A one-dimensional mixture of two Bose gases and two Fermi gases with contact repulsion

Spinless particles fill an infinite line, with ħ = 1, total density 1 and pair potentials λc δ(x − x′). We bound the ground-state energy per particle, E, at λ = 0.02, 0.2, 1 and 2.

Species | Density | Mass | c with A | c with B | c with C | c with D
A (boson) | 0.4 | 1 | 4 | 4 | 1 | 0
B (boson) | 0.1 | 1 | 4 | 5 | 1 | 0
C (fermion) | 0.4 | 1 | 1 | 1 | – | 7
D (fermion) | 0.1 | 0.5 | 0 | 0 | 7 | –

Bounds on E and e(γ) are rounded outwards (lower ones down, upper ones up). Gaps come from the printed numbers.

A Lieb–Liniger gas of density n, inverse mass μ and coupling g has the energy density μn³e(γ)/2, with γ = g/(μn). Here e rises from γ at weak coupling to π²/3, and is enclosed from its integral equation, at the unrounded γ. The lowest state of any symmetry is bosonic, so this is a lower bound for any set of species that share μ and g. Split H into such pieces, where the μ's of those that hold a species add to at most its 1/mass, and the g's of those that hold a pair to at most its λc. The pieces' energies add to a lower bound. Like fermions never meet, so their coupling counts as ∞.

λ | Piece | n | μ | g | γ | e(γ) ≥ | Energy
0.02 | ABC | 0.9 | 0.013 | 0.02 | 1.71 | 0.9447 | 0.00448
0.02 | AB | 0.5 | 0.95 | 0.06 | 0.126 | 0.1082 | 0.00642
0.02 | CD | 0.5 | 0.025 | 0.14 | 11.2 | 2.388 | 0.00373
0.02 | B | 0.1 | 0.037 | 0.02 | 5.41 | 1.833 | 0.00003
0.02 | C | 0.4 | 0.962 | ∞ | ∞ | 3.289 | 0.10125
0.02 | D | 0.1 | 1.975 | ∞ | ∞ | 3.289 | 0.00325
So E ≥ 0.1191.
0.2 | ABC | 0.9 | 0.12 | 0.2 | 1.85 | 0.9976 | 0.0436
0.2 | AB | 0.5 | 0.88 | 0.6 | 1.36 | 0.8053 | 0.0443
0.2 | CD | 0.5 | 0.25 | 1.4 | 11.2 | 2.388 | 0.0373
0.2 | C | 0.4 | 0.63 | ∞ | ∞ | 3.289 | 0.0663
0.2 | D | 0.1 | 1.75 | ∞ | ∞ | 3.289 | 0.0029
So E ≥ 0.194. Unused coupling: BB 0.2.
1 | ABC | 0.9 | 0.33 | 1 | 3.37 | 1.444 | 0.1737
1 | AB | 0.5 | 0.67 | 3 | 8.96 | 2.231 | 0.0934
1 | CD | 0.5 | 0.67 | 7 | 20.9 | 2.744 | 0.1149
1 | D | 0.1 | 1.33 | ∞ | ∞ | 3.289 | 0.0022
So E ≥ 0.384. Unused coupling: BB 1.
2 | ABC | 0.9 | 0.48 | 2 | 4.63 | 1.705 | 0.2983
2 | AB | 0.5 | 0.518 | 6 | 23.2 | 2.791 | 0.0904
2 | CD | 0.5 | 0.518 | 14 | 54.1 | 3.059 | 0.0990
2 | B | 0.1 | 0.002 | 2 | 10000 | 3.288 | 3×10⁻⁶
2 | C | 0.4 | 0.002 | ∞ | ∞ | 3.289 | 0.0002
2 | D | 0.1 | 1.482 | ∞ | ∞ | 3.289 | 0.0024
So E ≥ 0.490.

From above, a group of species shares one Lieb–Liniger wavefunction, with μ averaged over its particles and g over its pairs. Groups that overlap are independent, and add the mean field λc n n′ for each two of their species.

λ | Group | n | μ | g | γ | e(γ) ≤ | Energy
0.02 | AB | 0.5 | 1 | 0.0808 | 0.162 | 0.1358 | 0.00849
0.02 | C | 0.4 | 1 | ∞ | ∞ | 3.290 | 0.10528
0.02 | D | 0.1 | 2 | ∞ | ∞ | 3.290 | 0.00329
Mean field adds 0.00960, so E ≤ 0.1267.
0.2 | AB | 0.5 | 1 | 0.808 | 1.62 | 0.9088 | 0.0568
0.2 | C | 0.4 | 1 | ∞ | ∞ | 3.290 | 0.1053
0.2 | D | 0.1 | 2 | ∞ | ∞ | 3.290 | 0.0033
Mean field adds 0.0960, so E ≤ 0.262.
1 | AB | 0.5 | 1 | 4.04 | 8.08 | 2.155 | 0.1347
1 | CD | 0.5 | 1.2 | ∞ | ∞ | 3.290 | 0.2468
Mean field adds 0.2000, so E ≤ 0.582.
2 | AB | 0.5 | 1 | 8.08 | 16.2 | 2.615 | 0.1634
2 | CD | 0.5 | 1.2 | ∞ | ∞ | 3.290 | 0.2468
Mean field adds 0.4000, so E ≤ 0.811.

Method | λ = 0.02 | λ = 0.2 | λ = 1 | λ = 2
E ≥, pieces of one species (0.03 s per λ) | 0.1141 | 0.143 | 0.184 | 0.197
E ≥, pieces of up to two species (0.08 s) | 0.1183 | 0.185 | 0.345 | 0.419
E ≥, pieces of up to three species (0.1 s) | 0.1191 | 0.194 | 0.384 | 0.490
E ≥, pieces of up to four species (0.1 s) | 0.1191 | 0.194 | 0.384 | 0.490
E ≤, all independent | 0.1270 | 0.272 | 0.825 | 1.478
E ≤, one group | 1.8095 | 1.810 | 1.810 | 1.810
E ≤, all apart | 0.3918 | 0.738 | 1.227 | 1.435
E ≤, best grouping | 0.1267 | 0.262 | 0.582 | 0.811
best gap/upper bound | 6.0% | 26% | 34% | 40%